Building the Kantorovich potential of four electrons on 7 sites of a triangular lattice

A finite lattice model has four electrons, at most one per site. Along two unit vectors at 60°, the sites are A (2,0), B (1,1), C (2,1), D (0,2), E (1,2), F (2,2), G (3,2):

    A
   B C
  D E F G

The Coulomb pair energy 100/r is rounded to w = 100, 58, 50, 38, 33 at squared distances r² = 1, 3, 4, 7, 9. The mean occupations are ρ = A 0.8, B 0.8, C 0.8, D 0.4, E 0.6, F 0.4, G 0.2. A plan is a mixture of configurations (lists of occupied sites) with these means, and V is the least mean repulsion of any plan. No quantum state with these occupations has less.

The pair energies are
    B   C   D   E   F   G
A 100 100  50  58  50  38
B     100 100 100  58  38
C          58 100 100  58
D             100  50  33
E                 100  50
F                     100

Given any potential u on the sites, call a configuration's repulsion minus its sum of u its net energy. If c is the lowest of the 35 net energies, averaging gives V ≥ c + Σ u_i ρ_i. Start from u = 0. The lowest configuration is ADFG, so V ≥ c = 50 + 50 + 38 + 50 + 33 + 100 = 321.

If every lowest configuration has at most k electrons in a set S, but ρ(S) > k, raising u on S by δ gains δ(ρ(S) − k), until a fuller configuration ties. Each step scans many sets for an S with a large gain. It lists the configurations that are lowest, then one that ties with them soonest and its present net energy.
1. S = BCEF has ρ = 2.6 but gets 1 from ADFG. BDFG has 2 there, at 379, so δ = 58. Now u = (0, 58, 58, 0, 58, 58, 0), c = 263, V ≥ 413.8.
2. S = ABCDEF has ρ = 3.8 but gets 3 from ADFG, BDFG. ABDF has 4 there, at 408 − 58 − 58 = 292, so δ = 29. Now u = (29, 87, 87, 29, 87, 87, 0), c = 176, V ≥ 437.
3. S = ABCDE has ρ = 3.4 but gets at most 3 from ABDF, ABEF, ACDF, ADEF, ADFG, BCDF, BDFG. ACDE has 4 there, at 466 − 29 − 87 − 29 − 87 = 234, so δ = 58. Now u = (87, 145, 145, 87, 145, 87, 0), c = 2, V ≥ 460.2.
4. S = ABC has ρ = 2.4 but gets at most 2 from ABDF, ABEF, ACDE, ACDF, ADEF, BCDF. ABCE has 3 there, at 558 − 87 − 145 − 145 − 145 = 36, so δ = 34. Now u = (121, 179, 179, 87, 145, 87, 0), c = −66, V ≥ 473.8.
5. S = G has ρ = 0.2 but gets none from ABCE, ABDF, ABEF, ACDE, ACDF, BCDF. ABEG has 1 there, at 384 − 121 − 179 − 145 = −61, so δ = 5. Now u = (121, 179, 179, 87, 145, 87, 5), c = −66, V ≥ 474.8.

The lowest configurations can now be mixed into ρ, and such a plan attains the bound:
probability | configuration | repulsion | sum of u
0.4 | ABCE | 100 + 100 + 58 + 100 + 100 + 100 = 558 | 624
0.2 | ABEG | 100 + 58 + 38 + 100 + 38 + 50 = 384 | 450
0.2 | ACDF | 100 + 50 + 50 + 58 + 100 + 50 = 408 | 474
0.2 | BCDF | 100 + 100 + 58 + 58 + 100 + 50 = 466 | 532
Hence V = 0.4·558 + 0.2·384 + 0.2·408 + 0.2·466 = 474.8, which is 68.24 below the mean field, Σ_{i<j} w_ij ρ_i ρ_j = 543.04. Relative to that 68.24, the gap was 225% initially, 89% after step 1, 21% after step 3 and 1.5% after step 4.

Other starting points would have given:
trial potential | u, rounded | lowest | V ≥ | gap
the Hartree potential Σ_{j≠i} w_ij ρ_j | 242, 291, 295, 253, 296, 266, 190 | ADEG | 433.6 | 60%
the Fermi–Amaldi potential, 3/4 of Σ_{j≠i} w_ij ρ_j | 182, 218, 221, 190, 222, 200, 143 | ADEG | 406.6 | 99.941%
the potential of ρ less the one unit of charge nearest the site (its own first) | 222, 271, 275, 193, 256, 206, 127 | ABEG | 461 | 20%